Completing the square for a three-term power-law potential in three dimensions

(a) A particle in three dimensions has H = −∇² + V with V = r²/4 + r − 10/r (ħ²/2m = 1). E₀ is its lowest energy with angular momentum ℓ = 1. Bound E₀ from below by factorizing H, and from above by a trial state.
(b) As in (a), with ℓ = 2.
(c) As in (a), with ℓ = 3.

Bounds are rounded outwards (lower ones down, upper ones up). Gaps, and the percentages by which bounds miss, come from the rounded numbers as printed.

(a) Writing ψ = rYf(r), with Y a spherical harmonic, makes f a radial function in 5 dimensions, with ∇²f = f″ + 4f′/r and weight r⁴.

For real W(r), integrating ‖f′ + Wf‖² by parts gives H = A†A + U, with A = d/dr + W and U = V + div W − W², where div W = W′ + 4W/r (it is enough to treat f that vanish near r = 0). As A†A ≥ 0, E₀ ≥ inf U, and a number lies under U if the difference can be written with no negative term.

With W = a, U = r²/4 + r − a² + (4a − 10)/r, and inf U is largest near a = 2.69. For W = 8/3,
  div W = 32/(3r) and W² = 64/9
  U = r²/4 + r − 64/9 + 2/(3r)
  r(U + 43/8) = r³/4 + r² − 125r/72 + 2/3 = (r − 2/3)²(r/4 + 743/576) + (25/576)(r − 22/15)² ≥ 0
so E₀ ≥ −43/8 = −5.375.

With W = br + a, U = (1/4 − b²)r² + (1 − 2ab)r + 5b − a² + (4a − 10)/r, and inf U is largest near a = 2.50 and b = 0.265. For W = 13r/50 + 5/2,
  div W = 13/10 + 10/r and W² = 169r²/2500 + 13r/10 + 25/4
  U = 114r²/625 − 3r/10 − 99/20
  U + 203/40 = 114r²/625 − 3r/10 + 1/8 = (9/50)(r − 5/6)² + 3r²/1250 ≥ 0
so E₀ ≥ −203/40 = −5.075.

Upper bound. The mean energy of any trial state is at least E₀. The state f = e^(−ar) has ⟨rⁿ⁺¹⟩/⟨rⁿ⟩ = (n + 5)/(2a), and kinetic energy a². So ⟨H⟩ = a² + 15/(8a²) + 5/(2a) − 5a, which has a minimum near a = 2.75, and a = 11/4 gives E₀ ≤ 121/16 + 30/121 + 10/11 − 55/4 = −9739/1936 < −5.030.

So −5.075 ≤ E₀ ≤ −5.030, a gap of 0.60% of the kinetic energy (7.54). Numerically (uncertified) E₀ ≈ −5.0457. On the same scale the lower bounds −5.375 and −5.075 miss it by 4.4% and 0.39%, and the upper by 0.21%. In the numerical state, and for the last W, ⟨A†A⟩ makes up 1% of E₀ + 203/40 and ⟨U + 203/40⟩ the other 99%.

(b) Writing ψ = r²Yf(r), with Y a spherical harmonic, makes f a radial function in 7 dimensions, with ∇²f = f″ + 6f′/r and weight r⁶.

For real W(r), integrating ‖f′ + Wf‖² by parts gives H = A†A + U, with A = d/dr + W and U = V + div W − W², where div W = W′ + 6W/r (it is enough to treat f that vanish near r = 0).

With W = a, U = r²/4 + r − a² + (6a − 10)/r, and inf U is largest near a = 2.19. For W = 7/3,
  div W = 14/r and W² = 49/9
  U = r²/4 + r − 49/9 + 4/r
  r(U + 109/144) = r³/4 + r² − 75r/16 + 4 = (r − 3/2)²(r/4 + 7/4) + 1/16 ≥ 0
so E₀ ≥ −109/144 > −0.757.

Upper bound. Take f = φ = √r·e^(−8r/3), so that f′/φ = 1/(2r) − 8/3. Averaging over the normalized φ², ⟨rⁿ⁺¹⟩/⟨rⁿ⟩ = 3(n + 8)/16, so ⟨1/r²⟩ = 128/189, ⟨1/r⟩ = 16/21, ⟨r⟩ = 3/2 and ⟨r²⟩ = 81/32. Then
  kinetic = ⟨64/9 − 8/(3r) + 1/(4r²)⟩ = 64/9 − 128/63 + 32/189 = 992/189
  potential = ⟨r²/4 + r − 10/r⟩ = 81/128 + 3/2 − 160/21 = −14747/2688
and E₀ ≤ 992/189 − 14747/2688 = −821/3456 < −0.237.

So −0.757 ≤ E₀ ≤ −0.237, a gap of 10% of the kinetic energy (5.14). Numerically (uncertified) E₀ ≈ −0.2528. On the same scale the lower bound misses it by 9.8%, and the upper by 0.31%. In the numerical state, ⟨A†A⟩ makes up 10% of E₀ + 109/144 and ⟨U + 109/144⟩ the other 90%.

(c) Writing ψ = r³Yf(r), with Y a spherical harmonic, makes f a radial function in 9 dimensions, with ∇²f = f″ + 8f′/r and weight r⁸.

For real W(r), integrating ‖f′ + Wf‖² by parts gives H = A†A + U, with A = d/dr + W and U = V + div W − W², where div W = W′ + 8W/r (it is enough to treat f that vanish near r = 0).

With W = a, U = r²/4 + r − a² + (8a − 10)/r, and inf U is largest near a = 2.12. For W = 2,
  div W = 16/r and W² = 4
  U = r²/4 + r − 4 + 6/r
  r(U − 97/50) = r³/4 + r² − 297r/50 + 6 = (r − 9/5)²(r/4 + 25/16) + (27/80)(r − 5/3)² ≥ 0
so E₀ ≥ 97/50 = 1.94.

With W = br + a, U = (1/4 − b²)r² + (1 − 2ab)r + 9b − a² + (8a − 10)/r, and inf U is largest near a = 1.25 and b = 0.461. For W = 23r/50 + 5/4,
  div W = 207/50 + 10/r and W² = 529r²/2500 + 23r/20 + 25/16
  U = 24r²/625 − 3r/20 + 1031/400
  U − 243/100 = 24r²/625 − 3r/20 + 59/400 = (24/625)(r − 125/64)² + 13/12800 ≥ 0
so E₀ ≥ 243/100 = 2.43.

Upper bound. Take f = φ = r^(3/2) e^(−3r), so that f′/φ = 3/(2r) − 3. Averaging over the normalized φ², ⟨rⁿ⁺¹⟩/⟨rⁿ⟩ = (n + 12)/6, so ⟨1/r²⟩ = 18/55, ⟨1/r⟩ = 6/11, ⟨r⟩ = 2 and ⟨r²⟩ = 13/3. Then
  kinetic = ⟨9 − 9/r + 9/(4r²)⟩ = 9 − 54/11 + 81/110 = 531/110
  potential = ⟨r²/4 + r − 10/r⟩ = 13/12 + 2 − 60/11 = −313/132
and E₀ ≤ 531/110 − 313/132 = 1621/660 < 2.4561.

So 2.4300 ≤ E₀ ≤ 2.4561, a gap of 0.54% of the kinetic energy (4.80). Numerically (uncertified) E₀ ≈ 2.44309. On the same scale the lower bounds 1.9400 and 2.4300 miss it by 10% and 0.27%, and the upper by 0.27%. In the numerical state, and for the last W, ⟨A†A⟩ makes up 1% of E₀ − 243/100 and ⟨U − 243/100⟩ the other 99%.